Spectral gap of wires joined as a tetrahedron

The wires are AB, AD, BC, CD of length 1; AC, BD of length 2. The Hamiltonian is −d²/dx², with ψ continuous and outgoing slopes that add up to zero at each vertex, so λ₁ = 0. Bound the gap λ₂. How far does it fall when a wire is cut at its midpoint?

Bounds are rounded outwards (lower ones down, upper ones up). Percentages and ratios come from the printed bounds.

No single cut disconnects the graph, so rearrangement compares it with a ring of the same length 8: λ₂ ≥ π²/16 ≥ 0.616.

From above, take ψ linear on each wire, with A = 0, B = 0, C = 1, D = −1.

wire | ℓ | ∫ψ′² | ∫ψ | ∫ψ²
AB | 1 | 0 | 0 | 0
AC | 2 | 1/2 | 1 | 2/3
AD | 1 | 1 | −1/2 | 1/3
BC | 1 | 1 | 1/2 | 1/3
BD | 2 | 1/2 | −1 | 2/3
CD | 1 | 4 | 0 | 1/3
all | 8 | 7 | 0 | 7/3

Its mean is zero, so λ₂ ≤ 7/(7/3) = 3.

On all such functions, ∫ψ′² − 2.7∫ψ² has the diagonal (−1.1, −1.1, −1.1, −1.1) and the off-diagonals −1.45 for ℓ = 1 and −1.4 for ℓ = 2. Of its pivots −1.10, 0.811, 0.489, 0.445, one is negative, so these functions' gap exceeds 2.7. The rest of a general ψ vanishes at the vertices, adds its energy without a cross term, and costs at least π²/4. By Cauchy–Schwarz, 1/λ₂ ≤ 1/2.7 + 4/π², so λ₂ ≥ 1.289. Dividing the wires into equal elements, the same two arguments give:

length | nodes | lower | upper | width/upper | time
1 | 6 | 1.46 | 1.72 | 15% | 1 ms
1/2 | 14 | 1.504 | 1.564 | 3.8% | 1 ms
1/4 | 30 | 1.512 | 1.528 | 1.0% | 2 ms
1/8 | 62 | 1.5146 | 1.5183 | 0.24% | 4 ms

On a wire of length ℓ, a solution of energy k² is fixed by its end values, which allows an exact count. The number of levels below k² is Σ⌊kℓ/π⌋ plus the number of negative Gaussian pivots of the vertex matrix with diagonal Σ cot kℓ and off-diagonals −1/sin kℓ.

Here every kℓ is below π, so only the pivots count.

k | pivots, A to D | count
1.2309 | −0.530, 1.59, 1.42, 0.0028 | 1
1.231 | −0.531, 1.59, 1.41, −0.0019 | 2

The count alone gives 1.51511 ≤ λ₂ ≤ 1.51537, and its lower bound is 2.5 times the first one.

A cut only removes a constraint, so it cannot raise λ₂. The same count is repeated for each wire.

cut | trial ψ at its vertices | new λ₂ ≥ | new λ₂ ≤ | change of midpoint
CD | 1, −1 | 0.83347 | 0.83348 | −45%
AC | 0, 1 | 0.91262 | 0.91264 | −40%
AD | 0, −1 | 0.83347 | 0.83348 | −45%
BC | 0, 1 | 0.83347 | 0.83348 | −45%
BD | 0, −1 | 0.91262 | 0.91264 | −40%
AB | 0, 0 | 0.83347 | 0.83348 | −45%

Among these, the largest fall is 45%, for CD, AD, BC or AB.